Free energy of a mixed-spin Heisenberg cluster on a wheel of 8 spokes

Quantum spins a of size 3/2 and b, c, d, e, f, g, h, i of size 1/2 have H = ΣJ S·S′ = a·b + a·c + a·d + a·e + a·f + a·g + a·h + a·i − 2 (b·c + b·i + c·d + d·e + e·f + f·g + g·h + h·i). With ħ and Boltzmann's constant 1, bound F = −T ln Z at T = 2.

Bounds are rounded outwards (lower ones down, upper ones up), and the gaps between them come from the printed numbers.

There are 4 × 2⁸ = 1024 states. With X = S(S + 1) = 15/4 and 3/4, the means mₙ of Hⁿ over them are m₁ = 0, m₂ = ΣJ²XX′/3 = (8×(3/4)×(15/4) + 8×4×(3/4)²)/3 = 27/2 and, with eight triangles, abc, abi, acd, ade, aef, afg, agh and ahi, m₃ = (2/3)ΣΠ(JX) − ΣJ³XX′/6 = (2/3)(−8×135/32) − (−27/2)/6 = −81/4. Exact integer traces give the next ones as 8343/16, −2220, 67311/2, −30536877/128.

Adding angular momenta, a·(b + c + d + e + f + g + h + i) ≥ −15/2, −2 c·(b + d) ≥ −1, −2 i·(b + h) ≥ −1, −2 e·(d + f) ≥ −1 and −2 g·(f + h) ≥ −1, so H ≥ −23/2. Likewise a·(b + c + d + e + f + g + h + i) ≤ 6, −2 c·(b + d) ≤ 2, −2 i·(b + h) ≤ 2, −2 e·(d + f) ≤ 2 and −2 g·(f + h) ≤ 2, so H ≤ 14.

Z/1024 is the mean over the spectrum of φ(x) = exp(−(1/2)x), whose derivatives alternate in sign. A Gauss, Radau or Lobatto rule replaces the spectrum by a few weighted nodes with the same first K moments. It fixes none, one or both of those two ends as nodes, and the others are the roots of an orthogonal polynomial. By Hermite's remainder it overestimates Z if it has a node at −23/2, and otherwise underestimates it.
K = 2: Radau gives (54/583) φ(−23/2) + (529/583) φ(27/23) ≈ 29.10 + 0.50, so F ≥ −20.639.
   Radau gives (392/419) φ(−27/28) + (27/419) φ(14) ≈ 1.5152 + 0.0001, so F ≤ −14.694.
K = 3: Lobatto gives 0.06155 φ(−23/2) + 0.9117 φ(108/295) + 0.02672 φ(14) ≈ 19.34 + 0.76 + 2×10⁻⁵, so F ≥ −19.865.
   Gauss, from the roots of 2x² + 3x − 27, gives (2/5) φ(−9/2) + (3/5) φ(3) ≈ 3.795 + 0.134, so F ≤ −16.599.
K = 4: Radau, from the roots of 1624x² − 1773x − 16983, gives 0.022646 φ(−23/2) + 0.53031 φ(−2.7337) + 0.4470 φ(3.825) ≈ 7.115 + 2.080 + 0.066, so F ≥ −18.315.
   Radau, from the roots of 3256x² + 10008x − 39015, gives 0.30748 φ(−5.3243) + 0.68584 φ(2.2505) + 0.0066836 φ(14) ≈ 4.405 + 0.223 + 6×10⁻⁶, so F ≤ −16.927.
K = 5: Lobatto, from the roots of x² + 0.2042x − 10.93, gives 0.017617 φ(−23/2) + 0.4495 φ(−3.410) + 0.5304 φ(3.206) + 0.002512 φ(14) ≈ 5.535 + 2.473 + 0.107 + 2×10⁻⁶, so F ≥ −18.051.
   Gauss, from the roots of 13176x³ + 49684x² − 434397x − 403920, gives 0.114767 φ(−7.58467) + 0.590150 φ(−0.864021) + 0.295083 φ(4.67790) ≈ 5.091 + 0.909 + 0.028, so F ≤ −17.455.
K = 6: Radau, from the roots of x³ − 0.480469x² − 28.3275x + 13.8019, gives 0.0103904 φ(−23/2) + 0.226226 φ(−5.32545) + 0.5663 φ(0.4873) + 0.1971 φ(5.319) ≈ 3.2646 + 3.2430 + 0.4438 + 0.0138, so F ≥ −17.745.
   Radau, from the roots of x³ + 5.69074x² − 27.0675x − 53.6615, gives 0.08407 φ(−8.195) + 0.53978 φ(−1.5968) + 0.3753 φ(4.101) + 0.0008502 φ(14) ≈ 5.060 + 1.199 + 0.048 + 8×10⁻⁷, so F ≤ −17.546.

Twenty traces took 0.5 s. Gaps are relative to −T ln 1024 − F, which is 3.82 at the last row's midpoint, and some odd K are skipped.
K | F ≥ | F ≤ | gap
6 | −17.745 | −17.546 | 5.2%
7 | −17.711 | −17.651 | 1.6%
8 | −17.683 | −17.665 | 0.47%
9 | −17.6800 | −17.6765 | 0.092%
10 | −17.67846 | −17.67756 | 0.024%
12 | −17.678276 | −17.678245 | 0.00081%
14 | −17.67826976 | −17.67826899 | 2.0×10⁻⁵%
For the lower bound at K = 6, the bond-by-bond floor −14 gives −17.885.

The susceptibility has χT = tr M²e^(−H/T)/Z, with M = ΣSᶻ. The same rules bound that trace, on the spectrum weighted by M², and it is divided by the opposite bound on Z. The mean of M² over all states is ΣX/3 = 13/4, that of M²H is (2/9)ΣJXX′ = 3, and higher powers of H give 321/8, 135/16, 88867/64, −125119/32. With K = 12:
T | F ≥ | F ≤ | χT ≥ | χT ≤
8 | −56.346 | −56.345 | 2.863 | 2.864
4 | −29.590 | −29.589 | 2.529 | 2.530
2 | −17.679 | −17.678 | 2.301 | 2.302
1 | −13.581 | −13.575 | 2.62 | 2.66
1/2 | −12.42 | −12.35 | 2.65 | 3.24